Anharmonic zero-point energy of dibromochloroborane

In dimensionless normal coordinates q ∈ ℝ⁶, without rotational and Coriolis terms, model dibromochloroborane (SMILES ClB(Br)Br) by H = Σωᵢ(pᵢ² + qᵢ²)/2 + V₃ + V₄ + 0.02Σqᵢ⁶, with pᵢ = −i∂ᵢ. In cm⁻¹, ω₁ = 898 (B–Cl stretch), ω₂ = 801 (B–Br stretch), ω₃ = 406 (bend), ω₄ = 342 (B–Br stretch), ω₅ = 198 (bend) and ω₆ = 166 (bend), and

V₃ = −41q₁³ − 42q₁²q₄ − 6.3q₁²q₆ + 75q₁q₂² + 10q₁q₃² + 16q₁q₄q₆ + 8.6q₁q₅² − 52q₂²q₄ − 18q₂q₄q₅ + 15q₃²q₄ − 6q₄³ + 3.3q₅²q₆,
V₄ = 2.9q₁⁴ + 3.9q₁³q₄ + 1.3q₁²q₂² − 6.6q₁²q₃² + 1.1q₁²q₄² − 2.8q₁²q₅² + 0.23q₁²q₆² − 9q₁q₂²q₄ + 1.6q₂⁴ − 4.2q₂²q₃² + 3.3q₂²q₄² + 0.42q₂²q₅² − 1.6q₂²q₆² + 0.6q₃⁴ − 1.3q₃²q₄² + 0.47q₃²q₅² + 0.13q₄⁴ + 0.18q₄²q₅² − 0.15q₄²q₆² + 0.05q₅⁴ − 0.058q₅²q₆² + 0.042q₆⁴.

These are the leading terms, rounded, of a fit to B3LYP/def2-TZVPP gradients, and the sextic wall is added by hand. Bound the lowest eigenvalue E. All claims are about this model, not about experiment.

Bounds, including any figure marked "at least", are rounded outwards (lower ones down, upper ones up), and the threshold for t is rounded up. Widths and percentages come from the printed numbers.

The wall is needed. Without it, the potential along q = t(1, 0, 1, 0, 0, 0) is 652t² − 31t³ − 3.1t⁴, negative beyond t = 10.4, so a wave packet moved out there has arbitrarily low energy.

The harmonic ground state has energy 1405.5, plus ¾(2.9 + 1.6 + 0.6 + 0.13 + 0.05 + 0.042) + ¼(1.3 − 6.6 + 1.1 − 2.8 + 0.23 − 4.2 + 3.3 + 0.42 − 1.6 − 1.3 + 0.47 + 0.18 − 0.15 − 0.058) = 1.5645 from V₄ and 0.225 from the wall. So E ≤ 1407.2895. At second order, V₃'s mean slopes lower this by 14.7²/1796 + 48.5²/684 + 1.5²/332 = 3.566, and its three-quantum states by 1.751 (0.563 from q₁q₂²). The result, 1401.973, is no bound.

For polynomials Wᵢ(q), ‖(∂ᵢ + Wᵢ)ψ‖² ≥ 0 says that pᵢ² ≥ ∂ᵢWᵢ − Wᵢ². So E ≥ L if the potential plus Σωᵢ(∂ᵢWᵢ − Wᵢ²)/2 − L is a sum of squares. A semidefinite program finds W and Gram matrices of sizes 36, 26, 14 and 8, which are then made exact and checked. The slack is the distance from L to the best upper bound, 1402.030, relative to the 5.26 by which the harmonic state lies above that.

terms in Wᵢ | coefficients | L | slack | time
linear | 17 | 911.8 | 9320% | 700 ms
linear, and qᵢ², qᵢ³ | 26 | 1259.2 | 2720% | 600 ms
any quadratic (without qᵢ³) | 62 | 1197.9 | 3880% | 700 ms
cubic in qᵢ and one other mode | 102 | 1389.0 | 248% | 700 ms
any cubic | 174 | 1401.47 | 11% | 1.3 s

Ritz's method gives E ≤ 1403.76 with up to 2 quanta (28 states), 1402.036 with up to 4 quanta (210 states) and 1402.030 with up to 6 quanta (924 states). Up to 10 quanta change none of these digits.

The last certificate's largest terms are

W₁ ≈ 0.9997q₁ − 0.0453q₁² − 0.0437q₁q₄ + 0.0254q₂²
W₂ ≈ 1.0017q₂ + 0.0647q₁q₂ − 0.0594q₂q₄ − 0.0113q₄q₅
W₃ ≈ 0.9968q₃ + 0.0242q₃q₄ + 0.0137q₁q₃ − 0.0095q₁²q₃
W₄ ≈ 0.9958q₄ − 0.1317 − 0.0175q₄² + 0.015q₃²
W₅ ≈ 0.9994q₅ − 0.0311q₂q₄ + 0.0158q₁q₅ + 0.015q₁q₂
W₆ ≈ 0.9996q₆ + 0.017q₁q₄ − 0.0078q₁² − 0.0076q₂²q₆

To first order, 75q₁q₂² calls for 2·75/2500 = 0.060 as the coefficient of q₁q₂ in W₂; the optimum has 0.065. The dual program is a relaxation: it minimizes the energy over moments of q that obey just these inequalities. The next table gives the fall in L when one Wᵢ alone is kept linear, and uncertified moments for linear W / cubic W / the best Ritz state.

mode | loss | ⟨q⟩ | ⟨q²⟩ | ⟨q⁴⟩
1 (898) | 70 | −0.034 / 0.016 / 0.016 | 0.790 / 0.506 / 0.505 | 37.71 / 0.66 / 0.77
2 (801) | 42 | 0 | 0.876 / 0.504 / 0.504 | 61.79 / 0.66 / 0.76
3 (406) | 0.32 | 0 | 1.064 / 0.503 / 0.502 | 88.92 / 0.77 / 0.76
4 (342) | 7.8 | 0.029 / 0.142 / 0.141 | 0.603 / 0.525 / 0.523 | 19.69 / 0.79 / 0.82
5 (198) | 0.054 | 0 | 0.620 / 0.502 / 0.501 | 30.20 / 0.76 / 0.75
6 (166) | 0.053 | 0.039 / 0.009 / 0.009 | 0.645 / 0.502 / 0.502 | 23.12 / 0.76 / 0.75

Of the first row's slack, the second row (one-mode terms) removes 71%, and the fourth (those and pairs of modes) 97%. For this model of dibromochloroborane, 1401.47 ≤ E ≤ 1402.030, a width of 0.040% of E. The harmonic value 1405.5 is too high by at least 3.4, and the second-order one is not excluded. With the wall raised from 0.02, the same methods give [1401.98, 1402.50] (width 0.52) at 0.06 and [1403.0, 1404.2] (width 1.2) at 0.2.

Gaps and ratios use the printed bounds unless stated. Intermediate decimals and uncertified values are each rounded from full precision, but the second-order result uses the printed terms. The final lower bound is the row 'any cubic', and needs its whole certificate, not just the terms printed.